A one-dimensional cluster ABC with contact forces

The real line holds one particle A of mass 9, one particle B of mass 1 and a fixed centre C. H = Σpᵢ²/2mᵢ + Σgᵢⱼδ(xᵢ − xⱼ) over three pairs (ħ = 1), where g(AB) = −3, g(AC) = −1 and g(BC) = −1. Is ABC stable, and where is the bottom E of its spectrum?

Decimal bounds, including those on the margin of stability, are rounded outwards (lower ones down, upper ones up). Percentages come from the printed bounds.

A pair of reduced mass μ has the cusp exp(−κ|x|), with κ = −μg: κ(AB) = 3 × 9/10 = 27/10, κ(AC) = 1 × 9 = 9 and κ(BC) = 1 × 1 = 1. So AB is bound at −½ × 27/10 × 3 = −81/20, AC is bound at −½ × 9 × 1 = −9/2 and BC is bound at −½ × 1 × 1 = −1/2.

Share each particle's kinetic energy equally among its attractive pairs (two for A, two for B), which then have reduced masses μ(AB) = 9/5, μ(AC) = 18 and μ(BC) = 2. That gives E ≥ −Σμg²/2 = −181/10 = −18.1000.

Barta: E is at least the least Hψ/ψ of any positive ψ. The product ψ of the three cusps cancels every δ, and decays in each gap at the rate a = Σκ of the pairs spanning it. With vᵢ = −∂ᵢ ln ψ/mᵢ, the three orderings up to reflection have
ordering | a | v | Hψ/ψ = −Σ½mv² | probability
ABC | 117/10, 10 | −13/10, 17/10, 0 | −1521/200 − 289/200 = −181/20 | 37/254
ACB | 117/10, 37/10 | −13/10, 0, 37/10 | −1521/200 − 1369/200 = −289/20 | 50/127
BAC | 37/10, 10 | −37/10, −7/10, 0 | −1369/200 − 441/200 = −181/20 | 117/254
The least value, in ACB, proves E ≥ −289/20 = −14.4500. The probabilities go as 1/Πa, and averaging gives E ≤ −28387/2540 ≤ −11.1759.

The v need not be a gradient. Squaring ∂ᵢ + mᵢvᵢ proves E ≥ −max Σ½mv² whenever the separation speeds of two neighbours, before and after their exchange, add up to at least −2g: 6 for AB, 2 for AC and 2 for BC. The centre C keeps v = 0. The optimum rounds to this, with v reversed and negated in mirror images.
ordering | v | Σ½mv²
ABC | −1.54, 1.27, 0 | 11.47865
ACB | −1.16, 0, 3.27 | 11.40165
BAC | −4.03, −0.84, 0 | 11.29565
In ACB, for instance, AC has 1.16 + 0.84 = 2 with CAB and CB has 3.27 − 1.27 = 2 with ABC. Hence E ≥ −11.47865.

For an upper bound, let the rate in a gap depend freely on the two groups that it separates: a = 11.7 for A–BC, 3.6 for B–AC and 10.7 for C–AB.
ordering | probability | v | Σ½mv² | contacts Σga
ABC | 0.1385 | −1.3, 1, 0 | 8.105 | −35.1 − 10.7 = −45.8
ACB | 0.4115 | −1.3, 0, 3.6 | 14.09 | −11.7 − 3.6 = −15.3
BAC | 0.4500 | −3.6, −71/90, 0 | 9.281 | −10.8 − 10.7 = −21.5
The unrounded entries give E ≤ −11.2180, and sums of 3, 8 and 24 such functions give −11.2379, −11.2786 and −11.2902 (0.65 s).

Against E ≤ −11.2902, relative gaps are 60% for shared kinetic energy, 28% for Barta and 0.68% for the unrounded v, whose bound is −11.3670 (8 ms). Uncertified, the optimum's multipliers (and the trial state) give probability 0.464 (0.436) to ACB, 0.415 (0.429) to BAC and 0.121 (0.135) to ABC, while ⟨δ⟩ is 3.35 (3.31) for AB, 9.65 (9.66) for AC and 3.04 (2.98) for BC.

Thresholds are −9/2 for B + AC, −81/20 for C + AB and −1/2 for A + BC. So ABC is stable, by at least 6.7902 and at most 6.8670, against B + AC.